Proving the ground-state spin of a 2×4 ladder as a hopping varies

The eight sites have one orbital each, and the 10 bonds are 1–2–3–4, 5–6–7–8, 1–5, 2–6, 3–7 and 4–8. The Hamiltonian is H = −t Σ hᵢⱼ + U Σ nᵢ↑nᵢ↓ + V Σ (nᵢ − 1)(nⱼ − 1), where hᵢⱼ = Σσ (c†ᵢσ cⱼσ + h.c.) hops along a bond. Here t = 1, U = 4 and V = 1 on the bonds, so energies are in units of t.

Let H(λ) be this Hamiltonian with the hopping on 1–2 multiplied by λ. E(S) is the finite model's lowest energy with six electrons and total spin S. Which spin is lowest at each point of 0.4 ≤ λ ≤ 1?

Lower bounds are rounded down, intervals where the spin is proved are rounded inwards, and those that contain a crossing outwards. Percentages come from the printed intervals.

Values on a grid prove nothing in between, but each E is a minimum of functions linear in λ, and so is concave. It therefore lies above the chord through any two lower bounds, between their points, and below the straight line ⟨H(λ)⟩ of any one trial state, whose slope is that state's hopping energy on the scaled bonds per unit λ. The lower bounds below come from verified Cholesky factorizations (the numbers of multiplets are 1176 for S = 0 and 1512 for S = 1; 7.1 s in all), and the lines from the lowest state at each point, rounded upwards.

λ | E(0) ≥ | line above E(0) | E(1) ≥ | line above E(1) | other spins ≥
0.4 | −6.6814 | −6.6048 − 0.1912λ | −6.7453 | −6.6317 − 0.2839λ | −5.6302
0.6 | −6.7979 | −6.2908 − 0.8449λ | −6.8199 | −6.5419 − 0.4631λ | −5.7046
0.655 | −6.8465 | −6.2455 − 0.9172λ | −6.8467 | −6.5099 − 0.514λ | −5.7325
0.68 | −6.8697 | −6.2273 − 0.9445λ | −6.8599 | −6.4944 − 0.5373λ | −5.7462
1 | −7.2127 | −6.0381 − 1.1745λ | −7.0790 | −6.2504 − 0.8285λ | −5.9667

The lines above E(0) from λ = 0.68 and 1 meet at λ ≈ 0.82261, at a height of −7.0043. The nearest rival chord, under E(1), is at −6.9575 there and clears both ends too, so S = 0 on that whole interval. Between λ = 0.6 and 0.655, the chord under E(0) minus the line −6.5419 − 0.4631λ above E(1) goes from 0.02186 to −0.0012695, which gives S = 1 from 0.6 up to 0.651. The points were chosen one at a time, each near the middle of a long stretch that was still open. Using every interval's chords and the lines from its two ends, they decide this much:

point added | proved | share of the range left open
0.4 and 1 | S = 1 on (0.4, 0.506); S = 0 on (0.784, 1) | 46%
0.6 | S = 1 on (0.4, 0.638); S = 0 on (0.713, 1) | 13%
0.68 | S = 1 on (0.4, 0.652); S = 0 on (0.659, 1) | 1.2%
0.655 | S = 1 on (0.4, 0.6551); S = 0 on (0.6562, 1) | 0.18%

The triplet and the singlet cross somewhere in 0.6551 ≤ λ ≤ 0.6562. At λ = 0.655 their lines' slopes are −0.514 and −0.9172, so raising λ favours the singlet.